Effective mass along ∇x from the ground state's density, in a square lattice with plane group p4

In the infinite continuum, H = −∇² + (∇²√ρ)/√ρ has ground state √ρ, where

ρ = 1 − 0.25 C₁ − 0.25 C₂ + 0.4 C₃
C₁ = cos x + cos y
C₂ = cos 2x + cos 2y
C₃ = cos(2x + y) + cos(x − 2y)

For small k along ∇x the lowest band is φ|k|². Bound φ = m/m*, which is also a mean-field condensate's superfluid fraction at this density.

Bounds are rounded outwards (lower ones down, upper ones up). Percentages come from the printed numbers.

For periodic u, the state √ρ exp(iκ(x + u)) has energy κ²J, where J = ⟨ρ|∇(x + u)|²⟩ is a mean over the cell. The best u is exact to order κ², so φ = min J. Subdividing the cell proves 0.12 ≤ ρ ≤ 2.13, so φ ≥ 0.12. By Cauchy–Schwarz, any conserved current also gives a lower bound. A uniform one gives φ ≥ 1/⟨1/ρ⟩ ≥ 0.66, and straight streamlines (Leggett) the mean of each line's harmonic mean, φ ≥ 0.70. At fixed x, ρ averages to 1 − 0.25 cos x − 0.25 cos 2x, so the best u(x) gives the harmonic mean of that, φ ≤ 0.92.

Any u has a residual r = ∇·ρ∇(x + u), and correcting it would lower J by exactly ⟨r (−∇·ρ∇)⁻¹ r⟩. Replacing ρ there by its extremes puts the minimum between J − R/0.12 and J − R/2.13, where R = ⟨r (−∇²)⁻¹ r⟩. These 24 waves are needed, with −∇²f = tf:

wave | t | mean square
f₁ = sin x | 1 | 1/2
f₂ = sin 2x | 4 | 1/2
f₃ = sin(2x + y) | 5 | 1/2
f₄ = sin(x − 2y) | 5 | 1/2
f₅ = sin y | 1 | 1/2
f₆ = sin(x + y) | 2 | 1/2
f₇ = sin(x − y) | 2 | 1/2
f₈ = sin 2y | 4 | 1/2
f₉ = sin(2x − y) | 5 | 1/2
f₁₀ = sin(x + 2y) | 5 | 1/2
f₁₁ = sin(2x + 2y) | 8 | 1/2
f₁₂ = sin(2x − 2y) | 8 | 1/2
f₁₃ = sin 3x | 9 | 1/2
f₁₄ = sin(3x + y) | 10 | 1/2
f₁₅ = sin(3x − y) | 10 | 1/2
f₁₆ = sin(x + 3y) | 10 | 1/2
f₁₇ = sin(x − 3y) | 10 | 1/2
f₁₈ = sin(3x − 2y) | 13 | 1/2
f₁₉ = sin(2x + 3y) | 13 | 1/2
f₂₀ = sin 4x | 16 | 1/2
f₂₁ = sin(4x + y) | 17 | 1/2
f₂₂ = sin(x − 4y) | 17 | 1/2
f₂₃ = sin(4x + 2y) | 20 | 1/2
f₂₄ = sin(2x − 4y) | 20 | 1/2

∇x·∇C₁ = −f₁, ∇x·∇C₂ = −2 f₂ and ∇x·∇C₃ = −2 f₃ − f₄. So u = 0 has r = 0.25 f₁ + 0.5 f₂ − 0.8 f₃ − 0.4 f₄ and R = 0.25²×(1/2)/1 + 0.5²×(1/2)/4 + 0.8²×(1/2)/5 + 0.4²×(1/2)/5 ≈ 0.1425, giving −0.19 ≤ φ ≤ 0.94, which gains nothing from below. Next vary u in f₁, f₂, f₃ and f₄.

−∇·(C₁∇f₁) = f₂ + (1/2) f₆ + (1/2) f₇
−∇·(C₂∇f₁) = (1/2) f₁ + (1/2) f₄ + (1/2) f₁₀ + (3/2) f₁₃
−∇·(C₃∇f₁) = (1/2) f₆ + f₁₂ + (3/2) f₁₄
−∇·(C₁∇f₂) = f₁ + 2 f₃ + 2 f₉ + 3 f₁₃
−∇·(C₂∇f₂) = 2 f₁₁ + 2 f₁₂ + 4 f₂₀
−∇·(C₃∇f₂) = f₁₀ + 3 f₁₈ + 4 f₂₁
−∇·(C₁∇f₃) = 2 f₂ + (3/2) f₆ + 3 f₁₁ + (7/2) f₁₄
−∇·(C₂∇f₃) = (1/2) f₅ + (3/2) f₉ + (7/2) f₁₉ + (9/2) f₂₁
−∇·(C₃∇f₃) = (5/2) f₁₅ + (5/2) f₁₆ + 5 f₂₃
−∇·(C₁∇f₄) = (3/2) f₇ − 2 f₈ + 3 f₁₂ + (7/2) f₁₇
−∇·(C₂∇f₄) = (1/2) f₁ − (3/2) f₁₀ + (7/2) f₁₈ + (9/2) f₂₂
−∇·(C₃∇f₄) = (5/2) f₁₅ − (5/2) f₁₆ + 5 f₂₄

With coefficients c₁, c₂, c₃ and c₄, J = 1 − 0.25 c₁ − 0.5 c₂ + 0.8 c₃ + 0.4 c₄ + 0.4375 c₁² − 0.25 c₁c₂ − 0.125 c₁c₄ + 2 c₂² − 0.5 c₂c₃ + 2.5 c₃² + 2.5 c₄². Near its minimum, u = 0.31 f₁ + 0.13 f₂ − 0.15 f₃ − 0.07 f₄ has J ≈ 0.856 and
r = 0.0025 f₁ − 0.0175 f₂ + 0.015 f₃ − 0.01125 f₄ − 0.01875 f₅ − 0.0795 f₆ + 0.0125 f₇ + 0.035 f₈ + 0.00875 f₉ + 0.013 f₁₀ − 0.0475 f₁₁ − 0.1115 f₁₂ + 0.21375 f₁₃ − 0.31725 f₁₄ + 0.22 f₁₅ + 0.08 f₁₆ − 0.06125 f₁₇ − 0.21725 f₁₈ − 0.13125 f₁₉ + 0.13 f₂₀ − 0.37675 f₂₁ − 0.07875 f₂₂ + 0.3 f₂₃ + 0.14 f₂₄.
Then R ≈ 0.0236 (its largest parts being 21% from f₁₄, 18% from f₂₁ and 11% from f₁₃), so 0.65 ≤ φ ≤ 0.85. The best u has the symmetry of ∇x·∇ρ, and all such waves up to a cutoff give:

symmetrized waves in u | J ≤ | φ ≥ | φ ≤ | width/(1 − φ) | time
10 with t ≤ 5 | 0.86 | 0.66 | 0.85 | 107% | 1 ms
22 with t ≤ 13 | 0.840 | 0.739 | 0.834 | 54% | 1 ms
50 with t ≤ 32 | 0.826 | 0.808 | 0.825 | 9.6% | 1 ms
112 with t ≤ 72 | 0.8231 | 0.8209 | 0.8230 | 1.2% | 2 ms
248 with t ≤ 157 | 0.82265 | 0.82252 | 0.82264 | 0.068% | 3 ms
422 with t ≤ 265 | 0.8226185 | 0.8226094 | 0.8226180 | 0.0048% | 10 ms

So 1.215631 ≤ m*/m ≤ 1.215644. Second order in ρ − 1 gives 1 − 0.1425, which is provably too high, by about 20% of 1 − φ.

Changing the modulation gives:

ρ | second order | certified φ
1 − 0.125 C₁ − 0.125 C₂ + 0.2 C₃ | 0.964 | [0.962, 0.963]
1 − 0.25 C₁ + 0.4 C₃ | 0.889 | [0.864, 0.866]